A Coulomb centre in an anisotropic trap

(a) A particle in three dimensions has H = p₁² + (1/4)p₂² + (9/4)p₃² − 2/r + x² + y²/16 + 4z², with ħ = 1 and momenta p₁, p₂, p₃ along x, y, z. Enclose its lowest energy E₀.
(b) As in (a), with H = p₁² + (1/4)p₂² + (9/4)p₃² − 2/r + x² + y² + 4z².

Bounds are rounded outwards (lower ones down, upper ones up). Gaps and percentages come from the rounded numbers as printed.

(a) Split the coefficient of pᵢ² as sᵢ² + tᵢ². Expanding Σ‖(sᵢ∂ᵢ + κxᵢ/r)ψ‖² ≥ 0 gives Σsᵢ²pᵢ² ≥ (κ/r)Σsᵢ(1 − xᵢ²/r²) − κ², and the last sum is at least that of the two smallest sᵢ, so κ can be set to cancel the Coulomb term. The rest of each kinetic term goes to the trap, as t²p² + w²x² ≥ tw.

All of the kinetic energy: s = (1, 1/2, 3/2) needs κ = 2/(1/2 + 1) = 4/3, so E₀ ≥ −16/9 > −1.78.

One share for all axes: s = (4/5, 2/5, 6/5) leaves t = (3/5, 3/10, 9/10), and needs κ = 2/(2/5 + 4/5) = 5/3, so E₀ ≥ −25/9 + 3/5 + 3/40 + 9/5 = −109/360 > −0.31.

A share for each axis: s = (12/13, 1/2, 9/10) leaves t = (5/13, 0, 6/5), and needs κ = 2/(1/2 + 9/10) = 10/7, so E₀ ≥ −100/49 + 5/13 + 12/5 = 2369/3185 > 0.74.

A radial state sees the averages over the axes, (7/6)(−∇² + V) with V = 81r²/56 − 12/(7r); call the bracket's lowest level ε. Take ψ = (1 + 5r/2)φ with φ = e^(−5r/2), so that ψ′/φ = −25r/4. Averaging over the normalized φ², ⟨rⁿ⁺¹⟩/⟨rⁿ⟩ = (n + 3)/5, so ⟨1/r⟩ = 5/2, ⟨r⟩ = 3/5, ⟨r²⟩ = 12/25, ⟨r³⟩ = 12/25 and ⟨r⁴⟩ = 72/125. Then
  norm = ⟨25r²/4 + 5r + 1⟩ = 3 + 3 + 1 = 7
  kinetic = ⟨625r²/16⟩ = 75/4
  potential = ⟨2025r⁴/224 + 405r³/56 + 81r²/56 − 75r/7 − 60/7 − 12/(7r)⟩ = 729/140 + 243/70 + 243/350 − 45/7 − 60/7 − 30/7 = −6939/700
and ε ≤ (75/4 − 6939/700)/7 = 3093/2450 < 1.27. Hence, from the unrounded value, E₀ ≤ (7/6)ε ≤ 1031/700 < 1.48.

So 0.74 ≤ E₀ ≤ 1.48, a gap of 22% of the kinetic energy (3.30). Numerically (uncertified) E₀ ≈ 1.256. On the same scale the lower bounds −1.78, −0.31 and 0.74 miss it by 92%, 47% and 16%, and the upper by 6.8%.

(b) All of the kinetic energy: s = (1, 1/2, 3/2) needs κ = 2/(1/2 + 1) = 4/3, so E₀ ≥ −16/9 > −1.78.

One share for all axes: s = (4/5, 2/5, 6/5) leaves t = (3/5, 3/10, 9/10), and needs κ = 2/(2/5 + 4/5) = 5/3, so E₀ ≥ −25/9 + 3/5 + 3/10 + 9/5 = −7/90 > −0.08.

A share for each axis: s = (12/13, 12/25, 9/10) leaves t = (5/13, 7/50, 6/5), and needs κ = 2/(12/25 + 9/10) = 100/69, so E₀ ≥ −10000/4761 + 5/13 + 7/50 + 12/5 > 0.82.

A radial state sees the averages over the axes, (7/6)(−∇² + V) with V = 12r²/7 − 12/(7r); call the bracket's lowest level ε. The state ψ = e^(−a²r²/2) has ⟨rⁿ⁺²⟩/⟨rⁿ⟩ = (n + 3)/(2a²) and ⟨r⟩ = 2/(√π·a), and kinetic energy 3a²/2. So ⟨−∇² + V⟩ = 3a²/2 + 18/(7a²) − 24a/(7√π), which has a minimum near a = 1.35, and a = 4/3 gives ε ≤ 8/3 + 81/56 − 32/(7√π) < 1.54. Hence, from the unrounded value, E₀ ≤ (7/6)ε ≤ 691/144 − 16/(3√π) < 1.79.

So 0.82 ≤ E₀ ≤ 1.79, a gap of 28% of the kinetic energy (3.45). Numerically (uncertified) E₀ ≈ 1.378. On the same scale the lower bounds −1.78, −0.08 and 0.82 miss it by 92%, 42% and 16%, and the upper by 12%.